Weighted clusters for the SU(3) Heisenberg model on the maple-leaf lattice, J = (1, 1, 1)

SU(3) spins, each with three colours, sit on the infinite maple-leaf lattice (3⁴.6). Its 2D cell has six sites (A1 to A6), and A4(0,−1) is A4 shifted by (0,−1) cells. Each cell's 15 bonds form three symmetry classes:
class 1, J₁ = 1: A1–A2, A1–A5, A2–A5, A3–A4, A3–A6, A4–A6 (making triangles)
class 2, J₂ = 1: A1–A4(0,−1), A2–A6, A3–A5(−1,0) (making dimers)
class 3, J₃ = 1: A1–A3(1,0), A1–A6(0,−1), A2–A3, A2–A4(0,−1), A4–A5(−1,0), A5–A6 (making hexagons)
H = Σ J Pᵢⱼ counts each bond once. Pᵢⱼ swaps two sites' colours. Bound the ground-state energy per site, e.

Bounds are rounded outwards (lower ones down, upper ones up). Unless stated otherwise, gaps and percentages come from the printed numbers.

Let p₁, p₂, p₃ be the means of ⟨P⟩ over each class. Then e = p₁ + 0.5 p₂ + p₃. The contents of Young diagrams with at most three rows show 2p₁ + p₂ + 2p₃ ≥ −2 on a five-arm star (A1, A2, A5, A3(1,0), A4(0,−1), A6(0,−1)). Multiplying by 0.5 gives e ≥ −1.0000.

Any state bounds e from above. These repeat a unit along the given cell vectors, perhaps with commuting or disjoint gates on top, so that interval arithmetic can evaluate them on the infinite lattice.
optimized unit | repeated by | e ≤
18 unentangled spins | (1,2) (1,−1) | 10⁻⁶
two 9-site clusters | (1,2) (1,−1) | −0.5756
two 9-site clusters joined by five 3-site gates | (1,2) (1,−1) | −0.6163

For Anderson's cluster bound, spread one cell's total couplings, 6 for p₁, 3 for p₂ and 6 for p₃, over the matching terms in a cluster, to make an operator W. Averaged over its symmetry copies, ⟨W⟩ = 6e in the ground state, so e ≥ λ/6 for its lowest eigenvalue λ. The weights can be tuned, and other terms added with weights that cancel over equivalent places, since neither changes that average. These are five of 38 clusters tried with tuned weights, each the best trade-off of bound and simplicity in its size range, except IV, picked as a weaker contrast:
I, A1 with three of its five neighbours and one further site: A1, A3(1,0), A5, A2, A2(1,0)
II, A1 with its five neighbours and one further site: A1, A3(1,0), A5, A2, A4(0,−1), A6(0,−1), A3(0,−1)
III, a triangle with six of its seven neighbours: A1, A5, A3(1,0), A4(1,0), A2, A6(1,0), A2(1,0), A4(0,−1), A6
IV, a class-1 triangle with its six neighbours: A1, A2, A5, A6, A3(1,0), A4(0,−1), A3, A4(1,0), A6(0,−1)
V, A1 with its five neighbours and five further sites: A1, A3(1,0), A5, A2, A4(0,−1), A6(0,−1), A4(1,0), A6(1,0), A2(1,0), A6, A3

The table has certified lower bounds on e, with the number of free weights in brackets. The gap is from a row's best bound to the best trial state's energy, relative to 1.4496, that state's depth below the infinite-temperature energy 5/6.
cluster | sites | bonds by class | equal weights | tuned weights | added pair terms | added three-site terms | gap | seconds
I | 5 | 3+1+2 | −1.4575 | −1.2951 (3) | none free | none free | 47% | 0.1
II | 7 | 6+2+3 | −1.1861 | −0.9977 (8) | −0.9800 (11) | −0.9603 (24) | 24% | 0.5
III | 9 | 6+4+5 | −1.1559 | −0.9249 (12) | −0.8985 (22) | −0.8910 (62) | 19% | 3
IV | 9 | 6+3+6 | −1.2778 | −0.9553 (2) | none free | −0.9462 (4) | 23% | 0.7
V | 11 | 8+4+7 | −1.1191 | −0.8880 (16) | −0.8622 (36) | not run | 17% | 18
On V, tuned weights close 46% of the gap from −1.1191 and added pair terms 5.1%.

Number the sites of III from 1 to 9. Each row's terms share its weight evenly.
for | terms | equal weight | mean in a ground state of that W | tuned weight
p₁ | 1–2 | 1 | 0.057 | 1.58
p₁ | 1–5 | 1 | −0.830 | 0.68
p₁ | 2–5 | 1 | 0.114 | 1.07
p₁ | 3–4 | 1 | 0.120 | 1.23
p₁ | 3–6 | 1 | −0.871 | 0.76
p₁ | 4–6 | 1 | −0.215 | 0.68
p₂ | 1–8 | 0.75 | −0.846 | 0.27
p₂ | 2–3 | 0.75 | 0.262 | 1.89
p₂ | 5–9 | 0.75 | −0.037 | 0.43
p₂ | 6–7 | 0.75 | −0.797 | 0.41
p₃ | 1–3 | 1.2 | −0.067 | 1.49
p₃ | 2–4 | 1.2 | −0.802 | 1.63
p₃ | 2–9 | 1.2 | −0.898 | 1.36
p₃ | 3–7 | 1.2 | −0.865 | 1.24
p₃ | 5–8 | 1.2 | −0.906 | 0.28
Equal weights let p₁ be −0.871 on 3–6 but 0.120 on the equivalent 3–4. Tuning gives these two terms the weights 0.76 and 1.2, and both means become −0.353 in a mixture of the tuned W's lowest states. For the Young diagrams [4,3,2], [3,3,3], [5,2,2], [4,4,1], [5,3,1], W's lowest levels are −5.5490, −5.5484, −5.2654, −4.6760, −4.6432, and no other sector goes below the least of them. With these rounded weights, interval Cholesky factorization proves W ≥ −5.5491, so e ≥ −0.9249.

That optimum still tells apart operators that the lattice makes equivalent. Added terms equalize the sets (a), (b) and (c) in turn, each the best of up to four tried, using eight of the ten further free weights.
set | added terms | mean just before its turn | weight
(a) | P on 2–7 | 0.235 | 0.457
(a) | P on 3–8 | 0.172 | −0.095
(a) | P on 3–9 | 0.243 | 0.244
(a) | P on 8–9 | −0.274 | −0.606
(b) | P on 1–9 | 0.785 | −0.239
(b) | P on 2–6 | 0.789 | 0.276
(b) | P on 2–8 | 0.732 | −0.844
(b) | P on 3–5 | 0.802 | 0.346
(b) | P on 4–7 | 0.935 | 0.461
(c) | P on 5–7 | 0.143 | 0.026
(c) | P on 6–9 | 0.010 | −0.026
The 15 earlier weights are now 1.77, 0.549, 1.011, 1.222, 0.945, 0.503, 0.382, 2.154, 0.252, 0.212, 1.496, 1.602, 1.618, 1.194, 0.09. With this rounding, W ≥ −5.3934, so e ≥ −0.8989, a gain of 0.026. With unrounded weights, the three steps bring 51.4%, 47.5% and 1.1% of the gain. The table's −0.8985 comes from a separate certificate, with all 22 free weights tuned to seven decimals.

The best lower bound is the table's entry for V with added pair terms, whose certificate isn't printed. So −0.8622 ≤ e ≤ −0.6163, which is 0.6163 to 0.8622 below the unentangled state's 0.
uncertified mean | optimum of cluster V | best trial state | difference × coefficient in e
p₁ | −0.3134 | −0.2445 | 0.0689
p₂ | −0.5166 | −0.4587 | 0.0290
p₃ | −0.2904 | −0.1425 | 0.1479
The last column adds up to 0.2458, which differs from cluster V's gap of 0.2459 owing to rounding.

Retuning cluster III, without added terms, at other values of J₂ gives these bounds, beside its uncertified means:
J₂ | e ≥ | p₁ | p₂ | p₃
0.25 | −0.8929 | −0.54 | 0.44 | −0.41
0.5 | −0.8613 | −0.49 | 0.08 | −0.39
0.75 | −0.8726 | −0.43 | −0.31 | −0.33
1.25 | −0.9931 | −0.29 | −0.59 | −0.33
1.5 | −1.0711 | −0.24 | −0.65 | −0.34
2 | −1.2459 | −0.17 | −0.74 | −0.33
Used as a trial state at another J₂, the original ground state has energy e + (0.5 p₂)(J₂ − 1), which can't be below that row's bound. Since e ≤ −0.6163, J₂ = 0.25 gives p₂ ≤ (−0.8929 + 0.6163)/(−0.375) ≤ 0.738.